⁴⁸Cr in Elliott's model with pairing: Casimir bounds

⁴⁸Cr is modelled as four protons and four neutrons in the pf shell, a finite basis of ten oscillator orbitals, outside ⁴⁰Ca. In MeV,
H = −0.02 Q·Q − 0.2 P,
where Q = Σ √(16π/5) r²Y₂ is Elliott's quadrupole operator within the shell (oscillator length 1), and P is isovector pairing, which has the eigenvalue 10 on one fully coherent L = S = 0 pair. Bound the ground-state energy E.

After allowing for any numerical error, bounds are rounded outwards (lower ones down, upper ones up). Gaps come from the printed numbers.

E is at least the sum of the terms' separate minima, which group theory bounds. Q·Q = 4C − 3L(L + 1) ≤ 4C, with the SU(3) Casimir C = λ² + μ² + λμ + 3λ + 3μ. The orbital symmetry is a Young diagram of 8 boxes, with at most four columns (for the four spin–isospin states). Its greatest C comes from giving its rows to orbitals (n_z, n_x, n_y) in an extreme order, with λ = Σ(n_z − n_x) and μ = Σ(n_x − n_y). For [4 4],
4·(3,0,0) + 4·(2,1,0) = (20, 4, 0), so (λ, μ) = (16, 4) and C = 396.
The best eight of the 15 diagrams are:
diagram | quanta | (λ, μ) | C | −0.08 C
[4 4] | (20, 4, 0) | (16, 4) | 396 | −31.68
[4 3 1] | 4·(3,0,0) + 3·(2,1,0) + (2,0,1) = (20, 3, 1) | (17, 2) | 384 | −30.72
[4 2 2] | 4·(3,0,0) + 2·(2,1,0) + 2·(2,0,1) = (20, 2, 2) | (18, 0) | 378 | −30.24
[4 2 1 1] | 4·(3,0,0) + 2·(2,1,0) + (2,0,1) + (1,2,0) = (19, 4, 1) | (15, 3) | 333 | −26.64
[3 3 2] | 3·(3,0,0) + 3·(2,1,0) + 2·(2,0,1) = (19, 3, 2) | (16, 1) | 324 | −25.92
[3 3 1 1] | 3·(3,0,0) + 3·(2,1,0) + (2,0,1) + (1,2,0) = (18, 5, 1) | (13, 4) | 288 | −23.04
[4 1 1 1 1] | 4·(3,0,0) + (2,1,0) + (2,0,1) + (1,2,0) + (1,1,1) = (18, 4, 2) | (14, 2) | 276 | −22.08
[3 2 2 1] | 3·(3,0,0) + 2·(2,1,0) + 2·(2,0,1) + (1,2,0) = (18, 4, 2) | (14, 2) | 276 | −22.08

The SO(5) quasi-spin Casimir gives P = (8 − v)(38 − v)/8 + [t(t + 1) − T(T + 1)]/2, when v nucleons of isospin t are unpaired. For T ≥ 0, its greatest values are 38 at (v, t, T) = (0, 0, 0), 35 at (0, 0, 2), 28 at (0, 0, 4), 28 at (2, 1, 0) and 27 at (2, 1, 1). Together, E ≥ −31.68 − 0.2·38 = −39.28 MeV.

The density-matrix conditions DQG (⟨O†O⟩ ≥ 0 for O quadratic in the nucleon operators) and T1, T2 (⟨O†O + OO†⟩ ≥ 0 for cubic O) treat the terms together. The caps Q·Q ≤ 1584 and P ≤ 38 can be added to them. Gaps to the best upper bound are shares of the quadrupole energy's cap, 31.68 MeV, and the relaxations' means are uncertified.
method | bound | gap | ⟨Q·Q⟩ | ⟨P⟩ | time
separate minima | ≥ −39.28 | 28% | – | – | –
DQG | ≥ −42.86 | 39% | 1802.13 | 34.08 | 0.2 s
DQG, caps | ≥ −39.28 | 28% | 1584.00 | 38.00 | 0.3 s
DQG, T1, T2 | ≥ −38.05 | 24% | 1692.27 | 21.01 | 25 s
DQG, T1, T2, caps | ≥ −37.08 | 21% | 1584.00 | 26.99 | 30 s
Hartree–Fock | ≤ −30.56 | – | 1468.15 | 6.00 | 0.2 s

The DQG optimum exceeds Q·Q's cap by 218.13. Adding one cap alone raises its bound to −39.29 for Q·Q, and the other changes nothing to these digits. With T1 and T2, the optimum exceeds Q·Q's cap by 108.27. In the best trial state, the terms fall short of their caps by 0.02·(1584 − 1468.15) ≈ 2.32 MeV (Q·Q) and 0.2·(38 − 6.00) ≈ 6.40 MeV (P). In all, −37.08 ≤ E ≤ −30.56 MeV, with the lower bound from the row for DQG, T1, T2 and caps, whose own certificate isn't printed. Since no other term can pass its cap, the ground state has ⟨Q·Q⟩ ≥ (30.56 − 0.2·38)/0.02 ≥ 1148.